Delsarte–Yudin bounds for 68 axes on ℝP⁷ with the softened repulsion 1/(r² + 0.8)^(3/2)

N = 68 undirected axes in ℝ⁸ act as classical particles. Two at an angle θ have the distance r = sin θ. The energy E sums 1/(r² + 0.8)^(3/2) over all 2278 pairs, and E₀ is its minimum.

Bounds are rounded outwards (lower ones down, upper ones up). Gaps come from the printed bounds.

With t = cos²θ, a pair has f(t) = 1/(1.8 − t)^(3/2). The zonal polynomials of ℝP⁷ are P₁ = (8t − 1)/7, P₂ = (40t² − 20t + 1)/21, P₃ = (896t³ − 840t² + 180t − 5)/231, P₄ = (3840t⁴ − 5376t³ + 2240t² − 280t + 5)/429, … By the addition theorem, each structure factor S_k = 1 + (1/34) Σ_pairs P_k(t) is a sum of squares. For h = Σ c_k P_k,
E = 2312 c₀ − 34 h(1) + Σ_pairs (f − h) + 34 Σ_(k≥1) c_k S_k,
so E₀ ≥ 2312 c₀ − 34 h(1) if h ≤ f and c₁, c₂, … ≥ 0.

Where should h touch f? The uniform moments are ⟨t^j⟩ = 1/8, 3/80, 1/64, … If S₁ to S_m vanished, a particle's 67 partners would have Σ t^j = 68⟨t^j⟩ − 1 = 15/2, 31/20, 1/16, … up to j = m. Rule m, the Gauss or Radau quadrature for these sums, puts w partners at each root t of a polynomial. As f's derivatives are nonnegative, its Hermite interpolant there is an h ≤ f. Each has c_k ≥ 0, and proves E₀ ≥ 34 Σ w f. The last column is the rule's own 1 + Σ w P_(m+1)(t), which no real configuration can make negative. All entries are calculated from the unrounded t and w.
m | polynomial | t (w) | f(t) | lower bound | S_(m+1)
1 | 134t − 15 | 0.112 (67) | 0.4560 | 1038.65 | −1.4
2 | t(150t − 31) | 0 (30.71), 0.207 (36.29) | 0.4141, 0.4972 | 1045.853 | 1.0
At m = 3, 320t² + 50t − 13 has a root outside (0, 1). Rule 2 has S₄ = 1.6, S₅ = 0.44, S₆ = 1.3, S₇ = 0.92, S₈ = 0.97, and nothing negative up to k = 14, so by duality those degrees add nothing.

For an explicit h of degree 2, round the nodes to 0, 0.2, 0.2 (doubled where h is tangent). Calculated unrounded and shown to 6 decimals, f's divided differences are
order 0: 0.414087, 0.494106, 0.494106
order 1: 0.400096, 0.463224
order 2: 0.315641
h = 0.414087 + 0.400096t + 0.315641t(t − 0.2)
= 0.414087 + 0.336968t + 0.315641t²
= 0.468044 + 0.43294 P₁ + 0.165711 P₂.
Here f − h = t(t − 0.2)² f⁽³⁾(ξ)/6 ≥ 0, h(1) = 1.066695 and E₀ ≥ 1045.85.

The best of 1000 numerical descents has, numerically, 68 inequivalent sites, with t from 0 to 0.337. Its verified energy gives 1045.853 ≤ E₀ ≤ 1046.116. Random positions average 1070.23, so the correlation energy (the amount that the upper bound saves) is 24.11. Relative to the correlation energy, the gap is 31% at degree 1 and 1.1% at 2.

Of the remaining gap of 0.263, Σ (f − h) supplies 93.4% (all shares are uncertified, and from unrounded values). Here the trial's pairs are assigned to the relaxed optimum's nearest shell in t:
r | partners, relaxed | partners, trial | share of gap
0.891 | 36.3 | 32.79 | 51.9%
1.000 | 30.7 | 34.21 | 41.5%
The S_k supply 6.6%. Forbidding P_k at degree 2 adds the last column to the relative gap. A 0 means zero within the solvers' tolerance.
k | c_k | relaxed S_k | trial S_k | share of gap | loss
1 | 0.434 | 0 | 2.5×10⁻⁵ | 0.1% | 425%
2 | 0.167 | 0 | 0.0030 | 6.5% | 30%

No slack term can exceed the gap, so a ground state has every r ≥ 0.2 (by interval bounds on the last f − h; the trial's least is 0.814) and S₁ ≤ 0.263/(34c₁) ≤ 0.018.